Ground-state bootstrap of a soft mode with two components

On the whole of ℝ², with ħ = 1, H = ½(p_x² + p_y²) + V and
  V = 0.5(x² + y²) − 0.25(x² + y²)² + 0.25(x² + y²)³ + 0.5xy.
Bound the ground energy E₀ on both sides.

Bounds, including derived ones, are rounded outwards (lower ones down, upper ones up). Widths, growth factors and percentages come from the printed numbers, and keep two significant digits.

Expanded, V = 0.25x⁶ + 0.75x⁴y² + 0.75x²y⁴ + 0.25y⁶ − 0.25x⁴ − 0.5x²y² − 0.25y⁴ + 0.5x² + 0.5xy + 0.5y². The ground state is invariant under (x, y) → (−x, −y) and (x, y) → (y, x). The partial derivatives of V are
  V_x = 1.5x⁵ + 3x³y² + 1.5xy⁴ − x³ − xy² + x + 0.5y
  V_y = 1.5x⁴y + 3x²y³ + 1.5y⁵ − x²y − y³ + 0.5x + y
Stationarity, ⟨[H, O]⟩ = 0, gives
  O = xp_x: ⟨p_x²⟩ = 1.5⟨x⁶⟩ + 3⟨x⁴y²⟩ + 1.5⟨x²y⁴⟩ − ⟨x⁴⟩ − ⟨x²y²⟩ + ⟨x²⟩ + 0.5⟨xy⟩
So E₀ = ⟨ε⟩, with ε = x⁶ + 3x⁴y² + 3x²y⁴ + y⁶ − 0.75x⁴ − 1.5x²y² − 0.75y⁴ + x² + xy + y².

Every state has ⟨O†O⟩ ≥ 0, and the ground state also has ⟨O†[H, O]⟩ ≥ 0, as O cannot lower its energy. For O = ∂_x + W, with a polynomial W, these are ⟨P⟩ ≥ 0 and ⟨N⟩ ≥ 0, where
  P = xV_x + W² − W_x, N = ½V_xx − 2WV_x + 0.5|∇W|², and likewise in the other variables.

From below:
  O = ∂_x + 1.2x + 0.21y + 0.28x³ − 0.03x²y + 0.27xy² − 0.07y³: P₁ = 1.5784x⁶ − 0.0168x⁵y + 3.1521x⁴y² − 0.0554x³y³ + 1.5771x²y⁴ − 0.0378xy⁵ + 0.0049y⁶ − 0.328x⁴ + 0.0456x³y − 0.3646x²y² − 0.0546xy³ − 0.0294y⁴ + 1.6x² + 1.064xy − 0.2259y² − 1.2
  O = ∂_y + 0.21x + 1.2y − 0.07x³ + 0.27x²y − 0.03xy² + 0.28y³: P₂ = 0.0049x⁶ − 0.0378x⁵y + 1.5771x⁴y² − 0.0554x³y³ + 3.1521x²y⁴ − 0.0168xy⁵ + 1.5784y⁶ − 0.0294x⁴ − 0.0546x³y − 0.3646x²y² + 0.0456xy³ − 0.328y⁴ − 0.2259x² + 1.064xy + 1.6y² − 1.2
  ε − 0.47P₁ − 0.47P₂ = 0.255849x⁶ + 0.025662x⁵y + 0.777276x⁴y² + 0.052076x³y³ + 0.777276x²y⁴ + 0.025662xy⁵ + 0.255849y⁶ − 0.582022x⁴ + 0.00423x³y − 1.157276x²y² + 0.00423xy³ − 0.582022y⁴ + 0.354173x² − 0.00016xy + 0.354173y² + 1.128
This equals 1.128 + vᵀGv, where the positive pivots of G's Gaussian elimination show that it is a sum of squares:
  v = (y³, xy², x²y, x³, y, x), G = [0.255849, 0.012831, 0.23, −0.005, −0.291011, 0; 0.012831, 0.317276, 0.031038, 0.23, 0.002115, −0.29; 0.23, 0.031038, 0.317276, 0.012831, −0.288638, 0; −0.005, 0.23, 0.012831, 0.255849, 0.002115, −0.291011; −0.291011, 0.002115, −0.288638, 0.002115, 0.354173, −0.00008; 0, −0.29, 0, −0.291011, −0.00008, 0.354173], pivots ≈ 0.26, 0.32, 0.11, 0.088, 0.013, 0.0089
Hence E₀ ≥ 1.128.

From above:
  O = ∂_x + 2.3x: N₃ = −6.9x⁶ − 13.8x⁴y² − 6.9x²y⁴ + 8.35x⁴ + 9.1x²y² + 0.75y⁴ − 6.1x² − 2.3xy − 0.5y² + 3.145
  O = ∂_y + 2.3y: N₄ = −6.9x⁴y² − 13.8x²y⁴ − 6.9y⁶ + 0.75x⁴ + 9.1x²y² + 8.35y⁴ − 0.5x² − 2.3xy − 6.1y² + 3.145
  −ε − 0.23N₃ − 0.23N₄ = 0.587x⁶ + 1.761x⁴y² + 1.761x²y⁴ + 0.587y⁶ − 1.343x⁴ − 2.686x²y² − 1.343y⁴ + 0.518x² + 0.058xy + 0.518y² − 1.4467
This equals −1.81 + Σ vᵀGv:
  v = (y², x², 1), G = [0.207, 0.195, −0.266; 0.195, 0.207, −0.266; −0.266, −0.266, 0.3633], pivots ≈ 0.21, 0.023, 0.011
  v = (y³, xy², x²y, x³, y, x), G = [0.587, 0, 0.567, 0.01, −0.775, −0.02; 0, 0.627, −0.01, 0.567, 0.02, −0.769; 0.567, −0.01, 0.627, 0, −0.769, 0.02; 0.01, 0.567, 0, 0.587, −0.02, −0.775; −0.775, 0.02, −0.769, −0.02, 1.05, 0.029; −0.02, −0.769, 0.02, −0.775, 0.029, 1.05], pivots ≈ 0.59, 0.63, 0.079, 0.074, 0.013, 0.0084
Hence E₀ ≤ 1.81.

Give weight 1 to x and y and weight 3 to each momentum. Both conditions, for all O up to a total weight, and stationarity, for products of two such O, form a semidefinite program in the moments. Its least and greatest ⟨H⟩ bound E₀, and its duals are checked exactly. The width between the bounds is relative to the zero-point energy, E₀ − min V ≈ 1.23.

constraints | free moments | lower | upper | width | seconds
⟨V⟩ with position moments only | 9 | −0.0001 | none | — | 0.03
weight 3, without ⟨O†[H, O]⟩ ≥ 0 | 9 | 1.150 | none | — | 0.04
weight 3 (12 operators) | 12 | 1.150 | 1.59 | 0.36 | 0.08
weight 4 (21 operators) | 21 | 1.205 | 1.253 | 0.039 | 0.1
weight 5 (33 operators) | 31 | 1.22690 | 1.2304 | 0.0028 | 0.2
weight 6 (51 operators) | 42 | 1.227699 | 1.227830 | 1.1×10⁻⁴ | 0.5
weight 7 (75 operators) | 57 | 1.22773425 | 1.22773430 | 4.1×10⁻⁸ | 1

Trial states give E₀ ≤ 1.244 (Hartree product) and E₀ ≤ 1.22773427 (44 oscillator states a variable). The bootstrap's upper bound passes the first at weight 5.

With constraints left out at weight 5, each bound's distance from the opposite end of the best interval, [1.22773425, 1.22773427], grows by the factor in brackets:

restriction | lower | upper
momenta appear in no product | 1.2193 (×10) | 1.59 (×140)
no O above weight 3 mixes variables | 1.204 (×28) | 1.35 (×46)
⟨O†O⟩ only without momenta | 0.78 (×540) | 1.37 (×53)
⟨O†[H, O]⟩ ≥ 0 only to weight 4, stationarity kept | 1.22683 (×1.1) | 1.246 (×6.9)
⟨O†O⟩ only to weight 4 | 1.208 (×24) | 1.251 (×8.7)

The same constraints bound other means. The further columns are uncertified.

mean of | certified at weight 5 | a loose optimum at weight 3, without ⟨O†[H, O]⟩ ≥ 0 | Hartree product state
x² | [0.3198, 0.3218] | 0.3314 | 0.31
xy | [−0.0277, −0.0264] | −0.025 | 0 within 10⁻⁴
x⁴ | [0.2761, 0.2785] | 0.3294 | 0.26
p_x² | [0.8125, 0.8154] | 0.76 | 0.82

The loose optimum has ⟨x⁴⟩/⟨x²⟩² = 3.00, while the true ratio is in [2.666, 2.724]. The covariance of x and y is in [−0.0277, −0.0264], so they are anticorrelated. A Gaussian with variances 0.29 and 0.29 gives E₀ ≤ 1.2766, above the best upper bound by 4.0% of the zero-point energy.